⁵⁷Ca in the f7/2–p3/2–p1/2–f5/2 shell model with pairing and quadrupole forces, spin 1/2

⁵⁷Ca is modelled as 17 neutrons outside an inert ⁴⁰Ca core, in the finite basis of the orbits 0f7/2, 1p3/2, 1p1/2 and 0f5/2 at ε = 0, 2.1, 4 and 6.5 MeV. They interact only through pairing of time-reversed states, with G = 0.4 MeV (so that a J = 0 pair in one orbit gains (j + ½)G), and the force −0.12 MeV·(r₁r₂/b²)² P₂(cos θ₁₂) between distinct nucleons, for oscillator orbitals of length b. Bound E, the lowest of the 12 levels with spin I = 1/2.

Bounds are rounded outwards (lower ones down, upper ones up). Gaps come from the printed numbers.

Some diagonal elements of the interaction V, in MeV:
p3/2–p3/2, J = 0, 2: −1.29, 0.29
p3/2–p1/2, J = 1, 2: 0.49, 0.10
p3/2–f5/2, J = 1…4: −0.36, −0.01, 0.37, −0.10
p1/2–p1/2, J = 0: −0.40
p1/2–f5/2, J = 2, 3: −0.07, 0.34
f5/2–f5/2, J = 0, 2, 4: −1.76, −0.06, 0.28
Between J = 0 pairs in f7/2, p3/2, p1/2, f5/2, V ≈ [−2.18, −1.74, −0.80, −1.47; −1.74, −1.29, −1.25, −1.10; −0.80, −1.25, −0.40, −1.27; −1.47, −1.10, −1.27, −1.76].

Average over all determinants of (f7/2)⁸ (p3/2)⁴ (p1/2)² (f5/2)³. Pair counts times means of the unrounded V are 28·0.0255 for f7/2–f7/2, 32·0.1080 for f7/2–p3/2, 24·0.0116 for f7/2–f5/2, 6·0.0287 for p3/2–p3/2, 8·0.2430 for p3/2–p1/2, 12·0.0240 for p3/2–f5/2, 1·(−0.4000) for p1/2–p1/2, 6·0.1680 for p1/2–f5/2 and 3·0.0311 for f5/2–f5/2, with a mean of 0 for the other 16 pairs. With Σε = 35.9, this centroid, taken without regard to spin, is 43.45.

H is the sum over 136 pairs of V + (ε₁ + ε₂)/16, whose lowest eigenvalues are at least −5.060 (J = 0), −1.002 (J = 2), −0.588 (J = 4) and −0.475 (J = 2). So E ≥ 136·(−5.060) ≥ −688.16. By Sasaki's bound one pair state holds at most (17 − 1)/2 = 8 pairs, so filling the multiplets gives E ≥ 8·(−5.060) + 40·(−1.002) + 72·(−0.588) + 16·(−0.475) ≥ −130.50.

Minimizing ⟨H⟩ over two-body density matrices that obey necessary conditions gives a lower bound. Coupled to good angular momentum, the matrix has 94 entries, with ⟨I²⟩ = 3/4. D, Q and G require ⟨O†O⟩ ≥ 0 for O = aa, a†a† and a†a, and T1 and T2 require ⟨O†O + OO†⟩ ≥ 0 for a†a†a† and a†a†a, in blocks labelled by the rank of O. Where a row's optimum clearly violates a block not yet imposed, one is named.
conditions | blocks, largest size | E ≥ | gap | violated eigenvalue | time
D | 7, 8 | −385.64 | 7969% | G(1): −22 | 30 ms
DQ | 14, 8 | 37.30 | 107% | G(1): −0.28 | 70 ms
DG | 15, 13 | 39.11 | 74% | Q(2): −0.19 | 0.1 s
DQG | 22, 13 | 40.14 | 55% | T2(1/2): −0.015 | 0.1 s
+T1 | 31, 28 | 40.14 | 55% | T2(1/2): −0.015 | 0.3 s
+T2 | 41, 89 | 40.24 | 53% | – | 3 s
From above, diagonalization (145 states, 0.1 s) gives 43.08. So 40.24 ≤ E ≤ 43.08 MeV, with the lower bound from the +T2 row, whose own certificate isn't printed. Gaps to that upper bound are shares of 5.38 MeV, the depth of V's lowest eigenvalue.

In the trial state, the DQG certificate's squares make up its gap of 2.94 MeV (G 95%, Q 5%). Of its 8 G blocks, these matter most. Listed, from unrounded values, are the lowest eigenvalue at the DQ optimum, the MeV lost if the block is dropped, its squares' value in the trial state, and the main transitions in its leading square.
block | eigenvalue | loss | value | transitions
(3) | −0.23 | 0.28 | 1.14 | 44% f7/2→f7/2, 33% f5/2→f7/2, 6% f5/2→f5/2
(1) | −0.28 | 0.19 | 0.68 | 49% f7/2→f7/2, 38% f5/2→p3/2, 7% p3/2→p3/2
(2) | −0.23 | 0.023 | 0.87 | 56% f5/2→f7/2, 28% p3/2→f7/2, 7% f7/2→p3/2

The orbits' occupations (uncertified), and the number of pairs in the fullest J = 0 state:
optimum | f7/2 | p3/2 | p1/2 | f5/2 | pairs
DQ | 7.58 | 3.66 | 1.44 | 4.32 | 2.97
DQG | 7.92 | 3.85 | 1.75 | 3.48 | 1.65
+T1 | 7.92 | 3.84 | 1.75 | 3.49 | 1.66
+T2 | 7.93 | 3.86 | 1.76 | 3.46 | 1.62
diagonalization | 7.96 | 3.94 | 1.01 | 4.09 | 1.40

The lowest level of each of these spins, with the same H, has these two lower bounds and upper bound:
I | DQG | +T2 | E ≤
1/2 | 40.14 | 40.24 | 43.08
3/2 | 40.40 | 40.65 | 43.13
5/2 | 40.92 | 41.36 | 41.82
7/2 | 41.69 | 42.40 | 45.02
9/2 | 42.75 | 43.79 | 43.94
11/2 | 44.54 | 45.52 | 46.99
13/2 | 47.05 | 47.59 | 50.14
These figures can't order I = 1/2 or 3/2 against I = 5/2. Above the I = 5/2 level, I = 9/2 lies at 1.97 to 2.58, I = 7/2 lies at 0.58 to 3.66 and I = 11/2 lies at 3.70 to 5.63 MeV, and I = 13/2 lies above it too.